Using the spin of an open shell in a 2-RDM bound: 7 electrons in 6 orbitals of the radical anion of vinyl acetate with its C4–C5 bond stretched to 2.55 Å

C₄H₆O₂⁻, the radical anion of vinyl acetate (SMILES C=COC(C)=O, with its heavy atoms numbered from the left), with its C4–C5 bond stretched from 1.51 to 2.55 Å. Bond lengths in Å: C4–O6 1.27. We keep 7 electrons in 6 localized ROHF/6-31G* orbitals of the doublet, and freeze the other 40. Filled in the mean field: 1 = σ(C4–O6), 2 = π(C4–O6), 3 = σ(C4–C5). Half filled: 4 = σ*(C4–C5). Empty: 5 = π*(C4–O6), 6 = σ*(C4–O6).

H = Σ h_pq E_pq + ½ Σ (pq|rs)(E_pq E_rs − δ_qr E_ps), where E_pq = a_p†a_q + b_p†b_q, and a and b annihilate up and down electrons. Our bounds are for this finite model, defined by these rounded integrals, with h_pq = h_qp, (pq|rs) = (qp|rs) = (rs|pq) and all others zero. Repulsion integrals under 10 were replaced by their mean field. All energies are in millihartree.
h11 = −4019, h22 = −2942, h33 = −2581, h44 = −1688, h55 = −2527, h66 = −2488, h13 = −132, h14 = 86, h16 = 128, h24 = −1, h25 = 63, h34 = −333, h36 = −102, h45 = −3, h46 = −77, h56 = 1
(11|11) = 894, (11|22) = 641, (11|33) = 392, (11|44) = 240, (11|55) = 540, (11|66) = 747, (22|22) = 624, (22|33) = 324, (22|44) = 212, (22|55) = 473, (22|66) = 569, (33|33) = 575, (33|44) = 376, (33|55) = 462, (33|66) = 428, (44|44) = 519, (44|55) = 268, (44|66) = 254, (55|55) = 550, (55|66) = 544, (66|66) = 694
(12|12) = 76, (15|15) = 22, (16|16) = 173, (23|23) = 12, (25|25) = 119, (26|26) = 31, (34|34) = 90, (35|35) = 57, (36|36) = 29, (45|45) = 13, (56|56) = 39
(11|14) = −45, (11|16) = −91, (11|25) = −60, (11|34) = 88, (11|36) = 44, (11|46) = 32, (22|14) = −29, (22|16) = −104, (22|25) = −114, (22|34) = 64, (22|36) = 34, (22|46) = 28, (33|13) = 10, (33|16) = 71, (33|25) = 82, (33|34) = 98, (33|36) = −28, (33|46) = −14, (44|14) = 17, (44|16) = 25, (44|25) = 32, (44|34) = −70, (44|36) = −11, (44|46) = −16, (55|13) = 13, (55|14) = −14, (55|16) = 32, (55|25) = 36, (55|34) = 109, (66|14) = −34, (66|16) = −41, (66|25) = −27, (66|34) = 100, (66|36) = 22, (66|46) = 18
(12|26) = −16, (12|35) = 22, (12|45) = 11, (12|56) = 43, (13|16) = 15, (13|25) = 10, (13|36) = 10, (14|16) = 15, (14|25) = 11, (15|26) = 24, (15|35) = 15, (15|56) = 12, (16|25) = 109, (16|34) = 24, (16|36) = −15, (16|46) = −19, (23|35) = 24, (23|45) = 11, (23|56) = 10, (24|35) = 11, (25|34) = 26, (25|36) = −13, (25|46) = −13, (26|35) = 11, (35|45) = 26, (35|56) = 22, (36|46) = 14, (45|56) = 10

How cheaply can we narrow the window on the energy E of the lowest doublet, and how much comes from its spin alone? The variational 2-RDM (two-electron reduced density matrix) lower bound, or bootstrap, is a semidefinite program. Its unknowns are the one- and two-body moments (expectation values), and it minimizes ⟨H⟩ under conditions that the true state meets. The moments that it finds, the minimizer, need not be those of any state. They can be taken real, and averaged over spin rotations. For an open shell, averaging over rotations makes the program smaller but the bound weaker. We start with the sum rules ⟨N⟩ = 7, ⟨E_pq N⟩ = 7⟨E_pq⟩ and ⟨S²⟩ = ¾, and with ⟨O†O⟩ ≥ 0 for every O that removes two electrons (the P condition), adds two (Q) or moves one (G). Our plan from the start is to take the state with Sz = S in place of the average over rotations. In the first step we compare that with some cheap conditions, and then we set a target for the gap. At each later step we try further conditions, going on to larger ones, up to a limit, if none gains much. We shortlist them by their results, and from that list keep the cheapest that meets the target, or else the cheapest that gains at least two thirds as much as the best.

For orbital 1, say, α1 = a1†a1, β1 = b1†b1, α1′ = 1 − α1, n1 = E11, m1 = 2 − n1, q1 = n1 − 1, S1 is its spin, and s1 and d1 project on single and double occupation. A configuration lists the number of electrons in each orbital. The upper bound comes from a trial state, here the lowest doublet eigenvector, at −11913.297. Its main configurations, with their weights rounded down, are 222100 95.9%, 202120 1.3%, 112111 0.80%, 212110 0.46%, 220120 0.40%, 022102 0.31%. Numbers are computed in floating point unless they are called proved. Proved bounds are rounded outwards. Unproved energies and gains can be off by 1 in their last digit, as we round them so that they add up. Working uses the printed numbers, an expectation value given without working uses the unrounded moments, and a 0 may be a small number rounded.

Step 1. P, Q and G give −11920.669, which leaves a gap of 7.372. We show a few of the moments, rounded, in units of 10⁻⁴. We mostly pick ones that differ a lot from the trial state's, or that a test below depends on.
moment | meaning | trial state | minimizer
d6 | σ*(C4–O6) doubly occupied | 40 | 62
m1q4 | holes in σ(C4–O6) times excess electrons in σ*(C4–C5) | 2 | 74
m3q4 | holes in σ(C4–C5) times excess electrons in σ*(C4–C5) | 6 | 133
S3·S4 | spin correlation of σ(C4–C5) and σ*(C4–C5) | −1 | −90
S4·S5 | spin correlation of σ*(C4–C5) and π*(C4–O6) | 3 | 121
S4·S6 | spin correlation of σ*(C4–C5) and σ*(C4–O6) | 1 | −59
E43 | an electron from σ(C4–C5) to σ*(C4–C5) | −143 | −290
Against the trial state, the minimizer changes the terms of H that move no electrons by +13.52. Among the others, it saves most on moving an electron from σ(C4–C5) to σ*(C4–C5) (−4.32), then a pair from σ(C4–O6) to σ*(C4–O6) (−3.40), then two electrons from σ(C4–O6) and π(C4–O6) to π*(C4–O6) and σ*(C4–O6) (−2.53).

In this step we search separately for inequalities that involve the total spin, and reserve up to two numbered tests for them, even if other kinds of test promise more. To find the other numbered tests, we scan thousands of simple inequalities and equations at the minimizer, and pick a few that it breaks, favouring short ones with a large estimated gain.

(1) Let T = S1 + S6, the spin of σ(C4–O6) and σ*(C4–O6), and R = S − T. They must couple to spin ½, so T·S = ½(S² + T² − R²) is 0 if T² = 0, and otherwise has these ranges: T² = ¾, −¼ to ¾; T² = 2, −½ to 1. So T² + 3 T·S ≥ 0.
⟨T²⟩ = ⟨¾ s1 + ¾ s6 + 2 S1·S6⟩ = ¾(88) + ¾(91) + 2(−51) ≈ 32
⟨T·R⟩ = ⟨S1·S2 + S1·S3 + S1·S4 + S1·S5 + S2·S6 + S3·S6 + S4·S6 + S5·S6⟩ = −46 + 0 + (−31) + 18 + 17 + (−9) + (−59) + (−49) = −159
With T·S = T² + T·R, ⟨T² + 3 T·S⟩ = ⟨4 T² + 3 T·R⟩ = 4(32) + 3(−159) = −349, which is impossible. The trial state gives 49.

(2) While σ*(C4–O6) holds one electron, the other orbitals have spin 0 or 1, to make ½ in all. Then S6·S = ½(S² + S6² − (S − S6)²) is ¾ or −¼. So S6·S ≥ −¼ s6.
⟨S6·S⟩ = ⟨¾ s6 + S1·S6 + S2·S6 + S3·S6 + S4·S6 + S5·S6⟩ = ¾(91) + (−51) + 17 + (−9) + (−59) + (−49) ≈ −83
⟨¼ s6 + S6·S⟩ = ¼(91) + (−83) ≈ −60, which is impossible. The trial state gives 29.8.

(3) X = α4 + β4 − α1′ − β3′ takes integer values, so X(X − 1) ≥ 0.
⟨½X(X − 1)⟩ = ⟨α1′ + β3′ + α1′β3′ − α1′α4 − α1′β4 − β3′α4 − β3′β4 + α4β4⟩ = 91 + 131 + 25 − 75 − 54 − 69 − 129 + 25 = −55, which is impossible. The trial state gives 21. Mixing in 55/76 ≈ 72% of the trial state would repair it, so alone it can close at most that much of the gap.

Erdahl's T1 condition is ⟨O†O + OO†⟩ ≥ 0 for any sum O of products of three annihilators. The three-body terms cancel. T2 is like T1, but for products of a creator followed by two annihilators. Braces limit O to some orbitals. Three sets in braces give the orbitals for each of O's three factors. Doublet or quartet limits O to that spin.
A condition's cost is its number of Lagrange multipliers: one for an equation or inequality, and r(r + 1)/2 for each spin block with r rows, which makes 2034 for P, Q and G. Its least eigenvalue is that of its matrix at the current minimizer, in the moments' units, with a row for each distinct product of operators. Its gain is the rise in the bound when we add it and solve again.
Instead of averaging over rotations, we can take the member |ψ⟩ of the multiplet with Sz = S. Its up and down moments are then separate unknowns, the sum rules say that N↑ − 4, N↓ − 3 and S₊ = Σ a_p†b_p annihilate it, and each block has one change in Sz instead of one spin.
To search for good orbitals for a type of condition, we estimate the gains of many choices, solve with up to three of the most promising, and list the best. Other candidates may just take the orbitals of a numbered test. In all we solve with 15 conditions, and list 9.
condition | cost | least eigenvalue | gain
(3) alone | 1 | – | 0.262
(1) alone | 1 | – | 0.284
(2) for every choice of orbitals | 6 | – | 0.179
(3) for every choice of orbitals | 60 | – | 0.262
quartet T1 | 210 | −39 | 1.338
T1 on {2,3,4,5,6} | 875 | −122 | 2.118
T2 on {2,3,4,5}†{4,5}{2,3,4} | 1200 | −84 | 0.826
quartet T2 on {1,2,3,5,6} | 1275 | −34 | 1.876
P, Q and G for Sz = S | 5772 | – | 3.527
Taking Sz = S gains most in this table, but we put a low cap on the others' cost. Adding all of T1 instead would gain 4.900 at a cost of 2695. As planned, we take Sz = S from now on, and the gap falls to 3.845. We set a target of 0.4.

Step 2.
moment | meaning | trial state | minimizer
n5 | electrons in π*(C4–O6) | 561 | 655
α4 − β4 | spin density of σ*(C4–C5) | 9953 | 9854
α5 − β5 | spin density of π*(C4–O6) | 24 | 94
S1·S5 | spin correlation of σ(C4–O6) and π*(C4–O6) | 17 | 29
S2·S4 | spin correlation of π(C4–O6) and σ*(C4–C5) | −4 | −41

(4) The spin of π*(C4–O6) can couple to σ(C4–O6) only while that holds one electron, and S1·S5 is −¾ in a singlet and ¼ in a triplet. So S1·S5 ≤ ¼ s1.
⟨¼ s1 − S1·S5⟩ = ¼(92) − 29 = −6, which is impossible. The trial state gives 5.3. So alone it can close at most 6/11.3 ≈ 53% of the gap.

(5) In a doublet, the spins of σ*(C4–C5) and π*(C4–O6) are correlated equally along every axis, since S4·S5 − 3 S4z S5z has spin 2, which can't couple ½ to ½.
⟨S4·S5 − 3 S4z S5z⟩ = ⟨−½ α4α5 + ½ β4α5 + ½ α4β5 − a4†b5†b4a5 − ½ β4β5⟩ = −½(320) + ½(83) + ½(251) − 6 − ½(52) = −25, which is impossible.

(6) This tests the amplitude for moving a pair from σ(C4–C5) to π*(C4–O6) with the T2 operators u = a5†b3b4, v = a3†b4b5 and w = a4†b4b5, writing (u,v) for ⟨u†v + vu†⟩.
(u,u) = ⟨β3β4α5′ + β3′β4′α5⟩ = ⟨β4 − β3′β4 + β3′α5 − β4α5⟩ = 88 − 82 + 109 − 83 = 32
(v,v) = ⟨α3′β4β5 + α3β4′β5′⟩ = ⟨1 − α3′ − β4 − β5 + α3′β4 + α3′β5 + β4β5⟩ = 10000 − 82 − 88 − 281 + 42 + 55 + 52 = 9698
(w,w) = ⟨α4′β4β5 + α4β4′β5′⟩ = ⟨α4 − α4β4 − α4β5 + β4β5⟩ = 9942 − 55 − 251 + 52 = 9688
(u,v) = ⟨a5†b5†b3a3⟩ = −659
(u,w) = ⟨a5†b5†b3a4⟩ = −471
(v,w) = ⟨a4†a3 − a4†a3β4 − a4†a3β5⟩ = −48 − (−18) − (−38) = 8
For O = 18u + v + w, (O,O) = 324(32) + 9698 + 9688 + 36(−659) + 36(−471) + 2(8) = −10910, which is impossible. The trial state gives 2092.

T2′ extends T2 by letting each of its two squares add its own single annihilators, on any of the same orbitals, to O. We can ask that a few orbitals have a positive reduced density matrix, with only the electron numbers and spins that the other orbitals can complete. Its higher moments are new unknowns, shared with any other condition on those orbitals. Spin-resolved P, Q and G count only the part of O|ψ⟩ whose spin equals its Sz = M ≥ 0. With O′ = [S₊, O] and O″ = [S₊, O′], its squared norm is ⟨O†O⟩ − ⟨O′†O′⟩/(2M + 2) + ⟨O″†O″⟩/(2(2M + 2)(2M + 3)). The quadrupole sum rules say that all two-body operators of spin 2 have zero expectation in a doublet.
We solve with 24 conditions, and list 12. From a long list like this one we also drop some at random, but never the best of all.
condition | cost | least eigenvalue | gain
(4) alone | 1 | – | 0.031
T2 on {1,2} | 116 | 15 | 0.000
quadrupole sum rules | 120 | – | 0.248
density matrix of {3,4,5} | 218 | – | 0.487
T1 on {2,3,4,5} | 620 | −49 | 0.605
T2′ on {3,4,5}†{4}{3,5} | 642 | −35 | 0.185
spin-resolved Q | 786 | −3.0 | 0.033
spin-resolved P | 786 | −6.5 | 0.011
T2′ on {3,4,5} | 1896 | −35 | 0.290
T1 on {1,2,3,5,6} | 2660 | −29 | 1.304
T1 on {2,3}{1,3,4,5}{2,3,5,6} | 3072 | −43 | 1.184
spin-resolved G | 3294 | −14 | 0.233
We keep T1 on {1,2,3,5,6}, and the gap falls to 2.541.

Step 3.
moment | meaning | trial state | minimizer
n5 | electrons in π*(C4–O6) | 561 | 623
m2n5 | holes in π(C4–O6) times electrons in π*(C4–O6) | 726 | 823
α4 − β4 | spin density of σ*(C4–C5) | 9953 | 9895
α5 − β5 | spin density of π*(C4–O6) | 24 | 57
E61² | a pair from σ(C4–O6) to σ*(C4–O6) | −1123 | −1227

(7) This tests the amplitude for moving a pair from σ(C4–C5) to π*(C4–O6) with the T2 operators u = a4†b2b5, v = a3†b2b5, w = a3†b3b4 and x = a5†b2b3.
(u,u) = ⟨β2α4′β5 + β2′α4β5′⟩ = ⟨β5 + β2′α4 − β2′β5 − α4β5⟩ = 26
(v,v) = ⟨β2α3′β5 + β2′α3β5′⟩ = ⟨β2′ − β2′α3′ − β2′β5 + α3′β5⟩ = 38
(w,w) = ⟨α3′β3β4 + α3β3′β4′⟩ = ⟨β3′ − α3′β3′ + α3′β4 − β3′β4⟩ = 34
(x,x) = ⟨β2β3α5′ + β2′β3′α5⟩ = ⟨1 − β2′ − β3′ − α5 + β2′β3′ + β2′α5 + β3′α5⟩ = 9614
(u,v) = ⟨a4†a3β2′ − a4†a3β5⟩ = 20
(u,w) = 0
(u,x) = ⟨−a5†b5†b3a4⟩ = 465
(v,w) = ⟨b2†b5†b4b3⟩ = −19
(v,x) = ⟨−a5†b5†b3a3⟩ = 617
(w,x) = ⟨a5†b4†b2a3⟩ = −355
For O = 8u + 7v − 5w − x, (O,O) = 64(26) + 49(38) + 25(34) + 9614 + 112(20) − 80(0) − 16(465) − 70(−19) − 14(617) + 10(−355) = −2068, which is impossible. The trial state gives 1027.

We solve with 19 conditions, and list 12.
condition | cost | least eigenvalue | gain
quadrupole sum rules | 120 | – | 0.090
spin-resolved Q | 786 | −1.4 | 0.032
spin-resolved P | 786 | −0.12 | 0.003
density matrices of {1,5,6}, {2,3,4}, {3,4,5} and {3,4,6} | 872 | – | 0.251
T2 on {3,4,5}†{2,3}{3,4,5} | 2592 | −15 | 0.059
T2 on {2,3,4}†{2,3}{2,4,5} | 2592 | −9.9 | 0.061
T1 on {2,3,4,5,6} | 2660 | −26 | 0.419
T1 on {2,3}{1,3,4,5}{2,3,5,6} | 3072 | −17 | 0.348
spin-resolved G | 3294 | −5.2 | 0.121
T2′ on {1,2,3,4,5,6}†{2,3,5}{2,3,5} | 7482 | −17 | 0.163
all of T1 | 8610 | −29 | 1.335
T2 on {1,2,3,4,5,6}†{2,3,4,5}{2,3,4,5} | 18888 | −24 | 0.563
We keep all of T1, and the gap falls to 1.206.

Step 4.
moment | meaning | trial state | minimizer
m3 | holes in σ(C4–C5) | 142 | 161
n5 | electrons in π*(C4–O6) | 561 | 597
α3 − β3 | spin density of σ(C4–C5) | 25 | 35
α4 − β4 | spin density of σ*(C4–C5) | 9953 | 9928
E61² | a pair from σ(C4–O6) to σ*(C4–O6) | −1123 | −1177
Against the trial state, the minimizer changes the terms of H that move no electrons by +3.08. Among the others, it saves most on moving a pair from σ(C4–O6) to σ*(C4–O6) (−0.94), then two electrons from σ(C4–O6) and π(C4–O6) to π*(C4–O6) and σ*(C4–O6) (−0.68), then a pair from π(C4–O6) to π*(C4–O6) (−0.63).

(8) In a doublet, the spins of σ(C4–C5) and σ*(C4–C5) are correlated equally along every axis, since S3·S4 − 3 S3z S4z has spin 2, which can't couple ½ to ½.
⟨S3·S4 − 3 S3z S4z⟩ = ⟨½ α3′α4 − ½ β3′α4 − ½ α3′β4 − a3†b4†b3a4 + ½ β3′β4⟩ = ½(63) − ½(77) − ½(8) − 6 + ½(27) = −3.5, which is impossible.

We solve with 10 conditions, and list 9.
condition | cost | least eigenvalue | gain
quadrupole sum rules | 120 | – | 0.068
density matrix of {1,2,3} | 218 | – | 0.000
spin-resolved P | 786 | 0.72 | 0.000
spin-resolved Q | 786 | −0.87 | 0.015
spin-resolved G | 3294 | −1.2 | 0.035
T2 on {1,2,3,4,5,6}†{2,3,4,5}{2,3,4,5} | 18888 | −1.2 | 0.008
T2′ on {1,2,3,5,6}†{1,2,3}{2,5,6} | 20000 | −4.9 | 0.175
T2 on {1,2,3,4,5,6}†{1,2,3,5,6}{1,2,3,5,6} | 47970 | −7.3 | 0.479
T2′ on {1,2,3,4,5,6}†{1,2,3,5}{1,2,3,5,6} | 50532 | −9.4 | 0.676
The last addition has cut the gain of T2 on {1,2,3,4,5,6}†{2,3,4,5}{2,3,4,5} from 0.563 to 0.008. We keep T2 on {1,2,3,4,5,6}†{1,2,3,5,6}{1,2,3,5,6}, and the gap falls to 0.727.

Step 5. The unit is now 10⁻⁵.
moment | meaning | trial state | minimizer
n5 | electrons in π*(C4–O6) | 5614 | 5857
α4 − β4 | spin density of σ*(C4–C5) | 99531 | 99345
α5 − β5 | spin density of π*(C4–O6) | 242 | 367
S3·S4 | spin correlation of σ(C4–C5) and σ*(C4–C5) | −14 | −63
E61E52 | electrons from σ(C4–O6) to σ*(C4–O6) and from π(C4–O6) to π*(C4–O6) | −16618 | −16918

(9) In a doublet, the spins of σ*(C4–C5) and σ*(C4–O6) are correlated equally along every axis, since 3 S4z S6z − S4·S6 has spin 2, which can't couple ½ to ½.
⟨3 S4z S6z − S4·S6⟩ = ⟨½ α4α6 − ½ β4α6 − ½ α4β6 + a4†b6†b4a6 + ½ β4β6⟩ = ½(916) − ½(37) − ½(902) + (−11) + ½(20) = −12.5, which is impossible.

condition | cost | least eigenvalue | gain
quadrupole sum rules | 120 | – | 0.030
spin-resolved P | 786 | −0.14 | 0.000
spin-resolved Q | 786 | −2.5 | 0.003
spin-resolved G | 3294 | −8.0 | 0.016
T2 on {1,3,4,5,6} | 33350 | −14 | 0.007
T2 on {1,2,3,4,5,6}†{1,2,4,5,6}{1,2,4,5,6} | 47970 | −12 | 0.013
T2′ on {1,2,3,4,5,6}†{2,3,5,6}{1,2,3,5,6} | 50532 | −19 | 0.129
T2′ on {1,2,3,4,5,6}†{1,2,3,5}{1,2,3,5,6} | 50532 | −20 | 0.202
We keep T2′ on {1,2,3,4,5,6}†{1,2,3,5}{1,2,3,5,6}, and the gap falls to 0.525.

Step 6. The unit is now 10⁻⁴.
moment | meaning | trial state | minimizer
n5 | electrons in π*(C4–O6) | 561 | 579
s4 | σ*(C4–C5) singly occupied | 9954 | 9947
α4 − β4 | spin density of σ*(C4–C5) | 9953 | 9937
α5 − β5 | spin density of π*(C4–O6) | 24 | 35
E61E52 | electrons from σ(C4–O6) to σ*(C4–O6) and from π(C4–O6) to π*(C4–O6) | −1662 | −1679

condition | cost | least eigenvalue | gain
quadrupole sum rules | 120 | – | 0.026
spin-resolved Q | 786 | −0.18 | 0.002
spin-resolved P | 786 | −0.02 | 0.000
spin-resolved G | 3294 | −0.62 | 0.018
T2 on {1,3,4,5,6} | 33350 | −0.16 | 0.000
T2′ on {1,2,3,4,5,6}†{2,3,5,6}{1,2,3,5,6} | 50532 | −0.65 | 0.021
We keep the quadrupole sum rules, and the gap falls to 0.499.

We stop here, at our limit of six steps.

The bound falls short of the target. All three spin-resolved conditions and the quadrupole sum rules, in place of our additions, would leave 3.330. Leaving out each addition in turn would lose 0.000, 0.136, 0.006, 0.198 and 0.026. For comparison, P, Q and G for Sz = S would leave 1.206 with all of T1 at a cost of 8610, or 0.090 with all of T2′ at a cost of 109632.

For the conditions that we kept, the Lagrange multipliers write H as a constant plus terms with nonnegative expectation values (a sum-of-squares certificate, too long to print). Rounding them and the trial state, checking in exact arithmetic and rounding the result outwards proves −11913.797 ≤ E ≤ −11913.297.
Evaluating the certificate in the trial state shows where the remaining gap is, rounded so as to add up: 0.002 in P, 0.028 in Q, 0.169 in G, 0.069 in all of T1, 0.037 in T2 on {1,2,3,4,5,6}†{1,2,3,5,6}{1,2,3,5,6} and 0.194 in T2′ on {1,2,3,4,5,6}†{1,2,3,5}{1,2,3,5,6}. The other conditions have under 0.001 each.